Stability against breakup of charges (+2, −3, −1, +2) of masses (10, 5, 2, 1)

Four point charges move in continuous three-dimensional space, with H = Σ pᵢ²/2mᵢ + Σᵢ<ⱼ qᵢqⱼ/rᵢⱼ and ħ = 1. Particles 1 to 4 have charges +2, −3, −1, +2 and masses 10, 5, 2, 1. E is the bottom of the spectrum, at zero total momentum. Labels such as 12 name groups of particles. Is there a bound state, and by how much?

All bounds are rounded outwards (lower ones down, upper ones up). Percentages come from the printed numbers and, except the first trial function's, are rounded down.

By the HVZ theorem the continuum starts at the lowest breakup into two fragments. A trial energy proves binding only against lower bounds on those. A fragment with no attraction counts as 0, and a pair with attraction −g/r and ν = 1/mᵢ + 1/mⱼ has −g²/(2ν). Triples are bounded below by a verified local energy (Barta) or by their pairs. Upper bounds come from Gaussians or from their own breakups. Rounded outwards:
12: g = 6, ν = 0.3, energy −60
13: g = 2, ν = 0.6, energy [−3.334, −3.333]
24: g = 6, ν = 1.2, energy −15
34: g = 2, ν = 1.5, energy [−1.334, −1.333]
123: [−60.089, −60.000], not shown to be below its pair 12
124: [−62.073, −61.929], at least 3.2% below its pair 12
134: [−3.339, −3.333], not shown to be below its pair 13
234: [−15.021, −15.000], not shown to be below its pair 24

The breakups are:
fragments | their charges | energy
124 + 3 | +1, −1 | [−62.073, −61.929]
12 + 34 | −1, +1 | [−61.334, −61.333]
123 + 4 | −2, +2 | [−60.089, −60.000]
13 + 24 | +1, −1 | [−18.334, −18.333]
234 + 1 | −2, +2 | [−15.021, −15.000]
134 + 2 | +3, −3 | [−3.339, −3.333]
14 + 23 | +4, −4 | 0
The lowest is 124 + 3. If the lowest breakup has oppositely charged fragments, their 1/r tail binds them. Here every breakup is of that type. So the system is bound whatever a trial function gives.

A first trial function is exp(−Σ aᵢⱼrᵢⱼ²), with a₁₂ = 110, a₁₃ = 0.20, a₂₄ = 0.76, a₃₄ = 0.22 and the rest zero. Its kinetic energy is (3/2)Σaν ≈ (3/2)(110 × 0.3 + 0.20 × 0.6 + 0.76 × 1.2 + 0.22 × 1.5) ≈ 51.5. Each ⟨1/r⟩ is √(8/(πΩ)), where Ω is the pair's resistance in a network of conductances aᵢⱼ: Ω₁₂ = 0.009083, Ω₁₃ = 2.700, Ω₁₄ = 1.163, Ω₂₃ = 2.701, Ω₂₄ = 1.157, Ω₃₄ = 2.645. The potential energy is −6 × 16.74 − 2 × 0.9712 + 4 × 1.480 + 3 × 0.9710 − 6 × 1.484 − 2 × 0.9812 ≈ −104.4. The total, about −52.9, is 15% short of −62.073.

Sums of such Gaussians, with every aᵢⱼ locally optimized as a random search adds terms, under a growing cap on their widths, give in ball arithmetic the upper bounds U. Margins are relative, and rounded down.
Gaussians | U | margin below −62.073 | below −61.929 (no proof) | seconds
1 | −53.0 | −14.7% | −14.5% | 0.03
3 | −61.7 | −0.601% | −0.370% | 0.1
8 | −62.3 | 0.365% | 0.599% | 0.4
20 | −62.539 | 0.750% | 0.984% | 1.2
60 | −62.597 | 0.844% | 1.07% | 3.4
200 | −62.602 | 0.852% | 1.08% | 14

U first passes −62.073 with eight Gaussians. The system is bound, by at least 0.529. A separate splitting of H into triples gives E ≥ −62.99, so the binding energy is at most 1.07.

In the last trial state (⟨1/r⟩ is rounded so as to raise the energy, and ⟨r⟩ is uncertified):
pairs | qᵢqⱼ | ⟨1/r⟩ | ⟨r⟩ | ⟨r⟩ of the pair alone
12 | −6 | 19.968 | 0.0752 | 0.0750
13 | −2 | 0.98988 | 1.30 | 0.450
14 | +4 | 1.8972 | 0.784 | –
23 | +3 | 0.98770 | 1.30 | –
24 | −6 | 1.9336 | 0.783 | 0.300
34 | −2 | 1.1809 | 1.25 | 1.13